Hydrogen in a hard sphere with a transverse electric field and a magnetic field

In atomic units and without spin, H = ½(p + A)² − 1/r + 0.05x, with A = 0.05(−y, x, 0), in the continuum ball r < 6, with ψ = 0 at its wall. Enclose E, the lowest level with odd parity in z. Levels are counted within that sector.

Bounds are rounded outwards (lower ones and floors down, upper ones up). Gaps come from the printed numbers.

Split off U = 0.05x + 0.00125(x² + y²), which is at least −0.3 in the ball. The rest, including 0.05L_z, separates, and local energies bound its first levels:
level | orbital (m) | at least | with U = −0.3
1 | 2p (0) | −0.0556 | −0.3556
2 | 3d (−1) | 0.1303 | −0.1697
3 | 3d (1) | 0.2303 | −0.0697
4 | 4f (−2) | 0.3215 | 0.0215
5 | 4f (0) | 0.4215 | 0.1215
6 | 3p (0) | 0.4215 | 0.1215
7 | 4f (2) | 0.5215 | 0.2215

Try f = r(6 − r)Y(1, 0), where Y(ℓ, m) are normalized spherical harmonics with Condon–Shortley signs.
  xY(1, 0) = r[−(√10/10)Y(2, 1) + (√10/10)Y(2, −1)], and ⟨r⟩ = 15/4.
  (x² + y²)Y(1, 0) = r²[(2/5)Y(1, 0) − (2√21/35)Y(3, 0)], and ⟨r²⟩ = 15.
With ⟨½p²⟩ = 7/24 and ⟨1/r⟩ = 7/24, E ≤ 7/24 − 7/24 + 0.0075 ≤ 0.0075, and the variance is 0.05200. Temple's bound E ≥ ⟨H⟩ − variance/(ρ − ⟨H⟩) needs a floor ρ under level 2 but above ⟨H⟩, and −0.1697 is too low.

To raise it, replace U by sU − 0.3(1 − s), so that every level rises with s. A floor ρ for one level then stays valid at larger s. There, each negative root of (H − ρ)v = μ(H − ρ)²v in a basis gives a floor ρ + 1/μ for one of the levels below (Lehmann). With 455 polynomials, and each s chosen beforehand from their Ritz values:
s | floor used | new floors, from level 1 | seconds, given the matrices
0.25 | 0.2215 for level 7 | −0.2807, −0.0935, 0.0065, 0.0993, 0.1966, 0.1994 | 0.2
0.5 | 0.1966 for level 5 | −0.2087, −0.0198, 0.0802, 0.1757 | 0.08
0.8 | 0.1757 for level 4 | −0.1258, 0.0655, 0.1653 | 0.07
1 | 0.1653 for level 3 | −0.0727, 0.1205 | 0.07
With ρ = 0.1205 as the floor for level 2, the single function f gives about 0.00750 − 0.05200/0.113, so E ≥ −0.46. Three orthogonal functions, each normalized, do better:
function | row of H | row of H² | coefficient
r(6 − r)Y(1, 0) | 0.0075, 0.1756, −0.0612 | 0.05206, 0.17575, −0.02508 | 10
r(6 − r)(r − 15/4)Y(1, 0) | 0.1756, 0.5405, −0.0285 | 0.17575, 0.80126, −0.05010 | −2
r²(6 − r)Y(2, 1) | −0.0612, −0.0285, 0.3131 | −0.02508, −0.05010, 0.23446 | 1
That mixture has ⟨H⟩ ≈ −4.9089/105 ≈ −0.0468, ⟨H²⟩ ≈ 1.3143/105 ≈ 0.01252 and variance 0.0103, so −0.109 ≤ E ≤ −0.046.

Lehmann's lower bound is Temple's for the best mixture. Here it and Ritz's upper bound use polynomials in r, x, y and z that vanish at the wall, and Δ ≈ 0.193 is the distance to level 2.
degree | functions | Lehmann from 0.1205 | Ritz | gap/Δ | seconds, given the matrices
2 | 1 | −0.46 | 0.01 | 2.4 | 0.004
3 | 4 | −0.104 | −0.061 | 0.22 | 0.004
4 | 10 | −0.0764 | −0.0718 | 0.024 | 0.004
5 | 20 | −0.07277 | −0.07258 | 9.8e-4 | 0.004
6 | 35 | −0.0726149 | −0.0726086 | 3.3e-5 | 0.004
8 | 84 | −0.072609273 | −0.072609244 | 1.5e-7 | 0.006
The first floor, −0.1697, is below E itself.

The best function has ⟨x⟩ ≈ −0.886 (f has 0) and ⟨x² + y²⟩ ≈ 4.86 (f has 6.00), and its largest weights are 0.9061 on Y(1, 0), 0.0634 on Y(2, −1), 0.0274 on Y(2, 1), 0.0021 on Y(3, −2) and 6.4e-4 on Y(3, 0) (uncertified).

Scaling the applied fields:
factor | steps in s | level 2's floor before | after | lower | upper
0.1 | 1 | 0.1453 | 0.1752 | −0.055727 | −0.055726
0.3 | 1 | 0.0753 | 0.1644 | −0.057091 | −0.057090
0.7 | 2 | −0.0647 | 0.1208 | −0.063912 | −0.063911
1 | 4 | −0.1697 | 0.1205 | −0.072610 | −0.072609
1.3 | 6 | −0.2747 | 0.0991 | −0.084372 | −0.084371